Weighted clusters for the spin-1/2 Heisenberg model on the triangular kagome lattice with centred dodecagons, J = (0.5, −0.5, 1, 0.4)

Spins 1/2 sit on the infinite triangular kagome lattice with centred dodecagons. Its 2D cell has ten sites (A, B1 to B3, C1 to C6), and C4(−1,1) is C4 shifted by (−1,1) cells. Each cell's 30 bonds form four symmetry classes:
class 1, J₁ = 0.5: B1–C1, B1–C2, B1–C3, B1–C4, B2–C1, B2–C4(−1,1), B2–C5, B2–C6(−1,1), B3–C2(0,−1), B3–C3, B3–C5(0,−1), B3–C6 (making a connected net)
class 2, J₂ = −0.5: C1–C2, C1–C5, C2–C5, C3–C4, C3–C6, C4–C6 (making triangles)
class 3, J₃ = 1: A–B1, A–B1(−1,0), A–B2, A–B2(0,−1), A–B3, A–B3(−1,1) (spokes, making a connected net)
class 4, J₄ = 0.4: A–C1, A–C2(−1,0), A–C3, A–C4(−1,0), A–C5(0,−1), A–C6(−1,1) (spokes, making six-arm stars)
H = Σ J Sᵢ·Sⱼ counts each bond once, with ħ = 1. Bound the ground-state energy per site, e.

Bounds are rounded outwards (lower ones down, upper ones up). Unless stated otherwise, gaps and percentages come from the printed numbers.

Let c₁, c₂, c₃, c₄ be the means of ⟨S·S⟩ over each class. Then e = 0.6 c₁ − 0.3 c₂ + 0.6 c₃ + 0.24 c₄. Adding angular momenta shows −c₂ ≥ −1/4 on a bond, 6c₃ ≥ −2 on a six-arm star (A, B1, B2, B3, B1(−1,0), B2(0,−1), B3(−1,1)), 4c₁ + 2c₃ ≥ −2 on a six-arm star (B1, A, C1, C2, C3, C4, A(1,0)) and c₁ + c₃ + c₄ ≥ −3/4 on a triangle (A, B2, C1). Multiplying by 0.3, 0.03, 0.09 and 0.24 and summing gives e ≥ −0.4950.

Any state bounds e from above. These repeat a unit along the given cell vectors, perhaps with commuting or disjoint gates on top, so that interval arithmetic can evaluate them on the infinite lattice.
optimized unit | repeated by | e ≤
ten unentangled spins | (1,0) (0,1) | −0.315 + 10⁻⁶
ten spins with 30 commuting gates exp(−iθSᶻSᶻ), one a bond, in local axes | (1,0) (0,1) | −0.3841
one 16-site and two 2-site clusters | (1,0) (1,−2) | −0.3608
one 10-site cluster joined by one 4-site and two 3-site gates | (1,0) (0,1) | −0.3842

For Anderson's cluster bound, spread one cell's total couplings, 6 for c₁, −3 for c₂, 6 for c₃ and 2.4 for c₄, over the matching terms in a cluster, to make an operator W. Averaged over its symmetry copies, ⟨W⟩ = 10e in the ground state, so e ≥ λ/10 for its lowest eigenvalue λ. The weights can be tuned, and other terms added with weights that cancel over equivalent places, since neither changes that average. These are six of 47 clusters tried with tuned weights, each the best trade-off of bound and simplicity in its size range, except V, picked as a weaker contrast:
I, C1 with two of its five neighbours and three further sites: C1, C2, C5, B3(0,1), A(1,0), A(0,1)
II, a triangle with five of its seven neighbours: B1, C1, C2, C5, A, A(1,0), C3, C4
III, C1 with its five neighbours and five further sites: C1, A, C2, C5, B3(0,1), B1, B2, A(1,0), A(0,1), C3(0,1), C6(0,1)
IV, C1 with its five neighbours and seven further sites: C1, A, C2, C5, B3(0,1), B1, B2, A(1,0), A(0,1), C3, C6(−1,1), C4, C4(−1,1)
V, B1 with its six neighbours and six further sites: B1, A, A(1,0), C1, C2, C3, C4, C5, C6, B2, B3, B3(0,1), B2(1,−1)
VI, B1 with its six neighbours and eight further sites: B1, A, A(1,0), C1, C2, C3, C4, C5, C6, A(0,1), A(1,−1), B2, B3, B3(0,1), B2(1,−1)

The table has certified lower bounds on e, with the number of free weights in brackets. The gap is from a row's best bound to the best trial state's energy, relative to that energy's magnitude, 0.3842.
cluster | sites | bonds by class | equal weights | tuned weights | added pair terms | added four-site terms | gap | seconds
I | 6 | 2+3+2+2 | −0.4609 | −0.4573 (1) | −0.4543 (2) | −0.4543 (3) | 18% | 0.1
II | 8 | 4+4+2+4 | −0.4318 | −0.4309 (4) | −0.4288 (6) | −0.4287 (31) | 12% | 0.3
III | 11 | 8+4+6+5 | −0.4370 | −0.4251 (9) | −0.4221 (16) | −0.4219 (166) | 9.8% | 42
IV | 13 | 10+5+6+7 | −0.4291 | −0.4217 (11) | −0.4195 (25) | not run | 9.2% | 5
V | 13 | 12+6+6+4 | −0.4626 | −0.4240 (4) | −0.4201 (7) | not run | 9.3% | 1
VI | 15 | 12+6+10+6 | −0.4346 | −0.4198 (6) | −0.4157 (12) | not run | 8.2% | 14
On VI, tuned weights close 29% of the gap from −0.4346 and added pair terms 8.1%.

Number the sites of IV from 1 to 13. Each row's terms share its weight evenly.
for | terms | equal weight | mean in a ground state of that W | tuned weight
c₁ | 1–6, 1–7 | 1.2 | −0.284 | 1.53
c₁ | 3–5, 4–5 | 1.2 | −0.278 | 0.33
c₁ | 3–6, 4–7 | 1.2 | −0.287 | 1.73
c₁ | 6–10, 7–11 | 1.2 | −0.284 | 1.16
c₁ | 6–12, 7–13 | 1.2 | −0.284 | 1.25
c₂ | 1–3, 1–4 | −1.2 | 0.244 | −0.17
c₂ | 3–4 | −0.6 | 0.244 | −3.14
c₂ | 10–12, 11–13 | −1.2 | 0.250 | 0.31
c₃ | 2–6, 2–7 | 2 | −0.393 | 2.95
c₃ | 5–8, 5–9 | 2 | −0.431 | 0.54
c₃ | 6–8, 7–9 | 2 | −0.363 | 2.51
c₄ | 1–2 | 12/35 | 0.235 | 1.04
c₄ | 2–10, 2–11 | 24/35 | 0.213 | −0.11
c₄ | 3–8, 4–9 | 24/35 | 0.232 | 1.24
c₄ | 8–12, 9–13 | 24/35 | 0.200 | 0.23
Equal weights let c₃ be −0.431 on 5–8 but −0.363 on the equivalent 6–8. Tuning gives these two terms the weights 0.27 and 1.3, and both means become −0.400 in a mixture of the tuned W's lowest states. For total Sᶻ = 1/2, 3/2, 5/2, 7/2, 9/2, W's lowest levels are −4.2168, −4.2168, −4.2168, −4.2160, −3.7274, and no other sector goes below the least of them. With these rounded weights, interval Cholesky factorization proves W ≥ −4.2168, so e ≥ −0.4217.

That optimum still tells apart operators that the lattice makes equivalent. Added terms equalize the sets (a), (b) and (c) in turn, each the best of up to four tried, using six of the 14 further free weights.
set | added terms | mean just before its turn | weight
(a) | S·S on 1–8, 1–9 | 0.199 | −0.33
(a) | S·S on 2–3, 2–4 | 0.202 | 0.12
(a) | S·S on 2–12, 2–13 | 0.201 | 0.1
(a) | S·S on 3–9, 4–8 | 0.197 | −0.57
(a) | S·S on 8–10, 9–11 | 0.218 | 0.68
(b) | S·S on 2–5 | −0.232 | −0.16
(b) | S·S on 6–9, 7–8 | −0.184 | 0.16
(c) | S·S on 1–5 | −0.253 | −0.21
(c) | S·S on 3–7, 4–6 | −0.210 | 0.21
The 15 earlier weights are now 1.65, 0.19, 1.59, 1.25, 1.32, −1.72, −1.37, 0.09, 3.22, 0.13, 2.65, 1.3, −0.83, 1.54, 0.39. With this rounding, W ≥ −4.1999, so e ≥ −0.4200, a gain of 0.0017. With unrounded weights, the three steps bring 63%, 21% and 16% of the gain. The table's −0.4195 comes from a separate certificate, with all 25 free weights tuned to seven decimals.

The best lower bound is the table's entry for VI with added pair terms, whose certificate isn't printed. So −0.4157 ≤ e ≤ −0.3842, which is 0.0692 to 0.1007 below the unentangled state's −0.315.
uncertified mean | optimum of cluster VI | best trial state | difference × coefficient in e
c₁ | −0.2792 | −0.2931 | −0.0083
c₂ | 0.2444 | 0.2412 | 0.0010
c₃ | −0.3774 | −0.3078 | 0.0418
c₄ | 0.2154 | 0.2028 | −0.0030
The last column adds up to 0.0315, which is cluster VI's gap.

Retuning cluster IV, without added terms, at other values of J₁ gives these bounds, beside its uncertified means:
J₁ | e ≥ | c₁ | c₂ | c₃ | c₄
−0.1 | −0.4101 | 0.20 | 0.25 | −0.42 | −0.25
0.1 | −0.3672 | 0.14 | 0.25 | −0.45 | −0.17
0.3 | −0.3679 | −0.16 | 0.25 | −0.44 | 0.13
0.7 | −0.4896 | −0.30 | 0.24 | −0.37 | 0.23
0.9 | −0.5643 | −0.32 | 0.24 | −0.34 | 0.24
1.3 | −0.7239 | −0.34 | 0.24 | −0.30 | 0.24
Used as a trial state at another J₁, the original ground state has energy e + (1.2 c₁)(J₁ − 0.5), which can't be below that row's bound. Since e ≤ −0.3842, J₁ = 1.3 gives c₁ ≥ (−0.7239 + 0.3842)/0.96 ≥ −0.354 and J₁ = 0.3 gives c₁ ≤ (−0.3679 + 0.3842)/(−0.24) ≤ −0.067.